Spectral gap of a quantum graph with 13 vertices and 16 wires

The wires are AH, BC, DE of length 1; AB, CF, CK, DF, DG, GI, HM of length 2; AD, BJ, EI, EL, FI, GH of length 3. The Hamiltonian is −d²/dx², with ψ continuous and outgoing slopes that add up to zero at each vertex, so λ₁ = 0. Bound the gap λ₂. Which wire's length matters most?

Bounds are rounded outwards (lower ones down, upper ones up). Percentages and ratios come from the printed bounds.

Cutting BJ, CK, EL or HM disconnects the graph, so rearrangement compares it only with an interval of the same length 35 (Nicaise): λ₂ ≥ π²/1225 ≥ 0.00805.

From above, take ψ linear on each wire, with A = 2, B = 6, C = 5, D = −3, E = −5, F = 0, G = −3, H = 1, I = −4, J = 10, K = 6, L = −8, M = 1.

wire | ℓ | ∫ψ′² | ∫ψ | ∫ψ²
AB | 2 | 8 | 8 | 104/3
AD | 3 | 25/3 | −3/2 | 7
AH | 1 | 1 | 3/2 | 7/3
BC | 1 | 1 | 11/2 | 91/3
BJ | 3 | 16/3 | 24 | 196
CF | 2 | 25/2 | 5 | 50/3
CK | 2 | 1/2 | 11 | 182/3
DE | 1 | 4 | −4 | 49/3
DF | 2 | 9/2 | −3 | 6
DG | 2 | 0 | −6 | 18
EI | 3 | 1/3 | −27/2 | 61
EL | 3 | 3 | −39/2 | 129
FI | 3 | 16/3 | −6 | 16
GH | 3 | 16/3 | −3 | 7
GI | 2 | 1/2 | −7 | 74/3
HM | 2 | 0 | 2 | 2
all | 35 | 179/3 | −13/2 | 1883/3

With its mean removed, λ₂ ≤ (179/3)/(1883/3 − (−13/2)²/35) = 25060/263113 ≤ 0.09525.

On all such functions, ∫ψ′² − 0.093∫ψ² has the diagonal (1.647, 1.647, 1.845, 2.085, 1.450, 1.116, 1.116, 1.647, 0.9187, 0.2403, 0.438, 0.2403, 0.438) and the off-diagonals −1.0155 for ℓ = 1, −0.531 for ℓ = 2 and −0.3798 for ℓ = 3. Of its pivots 1.65, 1.48, 1.15, 1.98, 0.929, 0.615, 0.802, 0.332, −2.71, 0.119, 0.208, 0.023, 0.156, one is negative, so these functions' gap exceeds 0.093. The rest of a general ψ vanishes at the vertices, adds its energy without a cross term, and costs at least π²/9. By Cauchy–Schwarz, 1/λ₂ ≤ 1/0.093 + 9/π², so λ₂ ≥ 0.08572. Dividing the wires into equal elements, the same two arguments give:

length | nodes | lower | upper | width/upper | time
1 | 32 | 0.08968 | 0.09052 | 0.93% | 3 ms
1/2 | 67 | 0.08980 | 0.09001 | 0.23% | 6 ms
1/4 | 137 | 0.089827 | 0.089879 | 0.058% | 10 ms
1/8 | 277 | 0.089834 | 0.089848 | 0.016% | 80 ms

On a wire of length ℓ, a solution of energy k² is fixed by its end values, which allows an exact count. The number of levels below k² is Σ⌊kℓ/π⌋ plus the number of negative Gaussian pivots of the vertex matrix with diagonal Σ cot kℓ and off-diagonals −1/sin kℓ.

Here every kℓ is below π, so only the pivots count.

k | pivots, A to M | count
0.29972 | 5.49, 4.92, 3.83, 6.61, 3.09, 2.05, 2.67, 1.07, −9.68, 0.380, 0.672, 0.021, 0.0061 | 1
0.29973 | 5.49, 4.92, 3.83, 6.60, 3.09, 2.04, 2.67, 1.07, −9.69, 0.380, 0.671, 0.020, −0.0018 | 2

The count alone gives 0.0898320 ≤ λ₂ ≤ 0.0898381, and its lower bound is 11 times the first one. The elements' best lower bound is sharper, so in all 0.089834 ≤ λ₂ ≤ 0.0898381.

Shortening a wire cannot lower λ₂. Here each in turn loses a length of 1/2.

wire | trial ψ at its vertices | new λ₂ ≥ | new λ₂ ≤ | change of midpoint
AD | 2, −3 | 0.091898 | 0.091899 | +2.3%
CF | 5, 0 | 0.095963 | 0.095964 | +6.8%
AB | 2, 6 | 0.094390 | 0.094391 | +5.1%
BJ | 6, 10 | 0.095964 | 0.095966 | +6.8%
FI | 0, −4 | 0.091254 | 0.091255 | +1.6%
GH | −3, 1 | 0.091094 | 0.091096 | +1.4%
DF | −3, 0 | 0.091417 | 0.091419 | +1.8%
EL | −5, −8 | 0.093399 | 0.093400 | +4.0%
DE | −3, −5 | 0.094457 | 0.094458 | +5.1%
AH | 2, 1 | 0.090691 | 0.090692 | +0.95%
BC | 6, 5 | 0.092810 | 0.092812 | +3.3%
CK | 5, 6 | 0.092232 | 0.092233 | +2.7%
EI | −5, −4 | 0.091433 | 0.091434 | +1.8%
GI | −3, −4 | 0.090680 | 0.090681 | +0.94%
DG | −3, −3 | 0.090328 | 0.090329 | +0.55%
HM | 1, 1 | 0.089929 | 0.089930 | +0.10%

Among these, the largest rise is 6.8%, for BJ.